Bounds on the spin states of a linear σ bridge between a t₂g³ ion with an empty e_g orbital and an e_g² ion

The cluster has seven orbitals and seven electrons, with model parameters in eV:
- ion A: orbitals xz, yz, xy and z² at ε = −1.8, with z² raised by 1; U = 4, J = 0.8
- ligand L: orbital z at ε = −3; U = 3
- ion B: orbitals z² and x²−y² at ε = −2.4; U = 4, J = 0.8
Each atom has Σ εᵢnᵢ + U Σ nᵢ↑nᵢ↓, plus Kanamori's (U − 5J/2)nᵢnⱼ − 2J Sᵢ·Sⱼ + J(c†ᵢ↑c†ᵢ↓cⱼ↓cⱼ↑ + h.c.) for each pair of its orbitals. The hopping −t Σσ (c†ᵢσ cⱼσ + h.c.) has t = 1 for A(z²)–L(z) and B(z²)–L(z).

E(S) is this finite model's lowest energy with total spin S, measured from −6.8 eV, the rounded minimum without hopping. Which spin is lowest, and how much of the Hilbert space does a proof need?

Bounds are rounded outwards (lower ones down, upper ones up, after a tiny safety margin that can shift even round values). Differences and percentages come from the printed numbers.

Write n(s) for an atom with n electrons and spin s. The atomic multiplets used below are
- A: 3(3/2) at −0.6; 3(1/2) at 1.8; 4(2) at 3.4; 4(1) at 6.6; 5(3/2) at 13.8
- L: 0(0) at 0; 1(1/2) at −3; 2(0) at −3
- B: 1(1/2) at −2.4; 2(1) at −3.2; 2(0) at −1.6; 3(1/2) at 0.8

Sort the states of spin S into classes by the multiplet on each atom. If a state's parts have lengths xₖ, then ⟨H⟩ ≥ Σ fₖxₖ² − 2Σ τₖₗxₖxₗ, where fₖ is class k's atomic energy and τₖₗ, for l < k, is the norm of the hopping between two classes. So this comparison matrix's lowest eigenvalue bounds E(S) from below. H also conserves the parity of the electron count in each of {A(z²), L(z), B(z²)}, A(xz), A(yz), A(xy) and B(x²−y²), so each parity sector can have its own matrix, and E(S) is at least the least of their bounds. Numerically a lowest state lies in (odd, odd, odd, odd, odd) for S = 1/2, 3/2 and 5/2. There the matrix has 19 classes for S = 1/2, 19 classes for S = 3/2 and nine classes for S = 5/2, of which the table lists the main ones.

class | A L B | f | τ to earlier rows, S = 1/2 | τ to earlier rows, S = 3/2 | τ to earlier rows, S = 5/2 | x² at the bound, S = 5/2 | true weight
1 | 3(3/2) 2(0) 2(1) | 0 | – | – | – | 0.870 | 0.878
2 | 3(3/2) 2(0) 2(0) | 1.6 | no such state | – | no such state | – | –
3 | 3(1/2) 2(0) 2(1) | 2.4 | – | – | no such state | – | –
4 | 3(3/2) 1(1/2) 3(1/2) | 4 | 1.00 to 1 | 1.00 to 1, 1.00 to 2 | 1.00 to 1 | 0.045 | 0.045
5 | 4(2) 1(1/2) 2(1) | 4 | 1.12 to 1 | 1.12 to 1 | 1.12 to 1 | 0.067 | 0.062
6 | 4(2) 2(0) 1(1/2) | 4.8 | no such state | 1.22 to 5 | 1.22 to 5 | 0.004 | 0.002
7 | 4(2) 1(1/2) 2(0) | 5.6 | no such state | 1.12 to 2, 0.707 to 6 | 0.707 to 6 | 0.0001 | 0.00009
8 | 3(1/2) 1(1/2) 3(1/2) | 6.4 | 1.00 to 3 | 1.00 to 3 | no such state | – | –
9 | 4(1) 1(1/2) 2(1) | 7.2 | 0.866 to 1, 1.22 to 3 | 0.866 to 1, 1.22 to 3 | 0.866 to 1 | 0.011 | 0.011
10 | 4(1) 2(0) 1(1/2) | 8 | 1.22 to 9 | 1.22 to 9 | no such state | – | –
11 | 4(1) 1(1/2) 2(0) | 8.8 | 0.707 to 10 | 0.866 to 2, 0.707 to 10 | no such state | – | –
12 | 4(2) 0(0) 3(1/2) | 11 | no such state | 1.00 to 4, 1.22 to 5, 0.707 to 7 | 1.00 to 4, 1.22 to 5, 0.707 to 7 | 0.002 | 0.001
13 | 4(1) 0(0) 3(1/2) | 14.2 | 1.00 to 4, 1.00 to 8, 1.22 to 9, 0.707 to 11 | 1.00 to 4, 1.00 to 8, 1.22 to 9, 0.707 to 11 | no such state | – | –
14 | 5(3/2) 0(0) 2(1) | 17.4 | 1.12 to 5, 0.866 to 9 | 1.12 to 5, 0.866 to 9 | 1.12 to 5, 0.866 to 9 | 0.0005 | 0.0004
the rest | … | … | … | … | … | 0.00003 | 0.00002

With their entries unrounded, the whole matrices' lowest eigenvalues are at least −0.6130, −0.6832 and −0.6342. Next, keep all states below a cut in f. Alone they give an upper bound. Keeping their coupling to the rest, whose own block is replaced by floors from its comparison matrix, gives a lower bound. For S = 5/2 the cuts keep 1, 4, 18, 34 and 44 of 48 states. The last row is a verified diagonalization, and the others took 3.5 s in all.

method | E(1/2) | E(3/2) | E(5/2)
classes by charge alone | ≥ −0.965 | ≥ −0.989 | ≥ −0.726
classes by multiplet | ≥ −0.614 | ≥ −0.713 | ≥ −0.635
classes by multiplet and parity | ≥ −0.613 | ≥ −0.684 | ≥ −0.635
cut at 1 eV | [−0.613, 0.001] | [−0.684, 0.001] | [−0.635, 0.001]
cut at 3 eV | [−0.613, 0.001] | [−0.684, 0.001] | [−0.635, 0.001]
cut at 6 eV | [−0.613, −0.499] | [−0.644, −0.503] | [−0.620, −0.509]
cut at 10 eV | [−0.604, −0.588] | [−0.610, −0.591] | [−0.620, −0.595]
cut at 16 eV | [−0.604, −0.596] | [−0.610, −0.602] | [−0.620, −0.611]
all states | [−0.6034, −0.6033] | [−0.6095, −0.6094] | [−0.6196, −0.6195]

For S = 5/2 the multiplet bound in the sector shown misses the last row's upper end by 0.0147 eV, or 2.4% of |E(5/2)|, which measures the gain from hopping. Making the true state's couplings between classes all negative changes nothing, so the slack comes from its parts not attaining the norms and floors. The ground state is a sextet, as the same diagonalization puts the spins not shown at or above 3.99 eV, and the quartet is 10.0 to 10.2 meV higher. Given its upper bound, the rows down to the cut at 10 eV already exclude the other spins shown. Comparing the bounds by multiplet and parity with each other would wrongly favour S = 3/2. Successive intervals from S = 1/2 are in the ratio 1 : 1.66, where a Heisenberg coupling gives 1 : 5/3 and pure double exchange gives equal ones.

With every hopping scaled, the bound by multiplet and parity and a numerical eigenvector give these brackets.

factor | E(1/2) | E(3/2) | E(5/2) | width/|E(5/2)|
0.25 | [−0.04141, −0.04135] | [−0.04177, −0.04139] | [−0.04153, −0.04144] | 0.22%
0.5 | [−0.16263, −0.16197] | [−0.1682, −0.1624] | [−0.1645, −0.1632] | 0.80%
1.5 | [−1.287, −1.241] | [−1.535, −1.265] | [−1.355, −1.302] | 4.1%
2 | [−2.149, −2.015] | [−2.653, −2.071] | [−2.267, −2.152] | 5.3%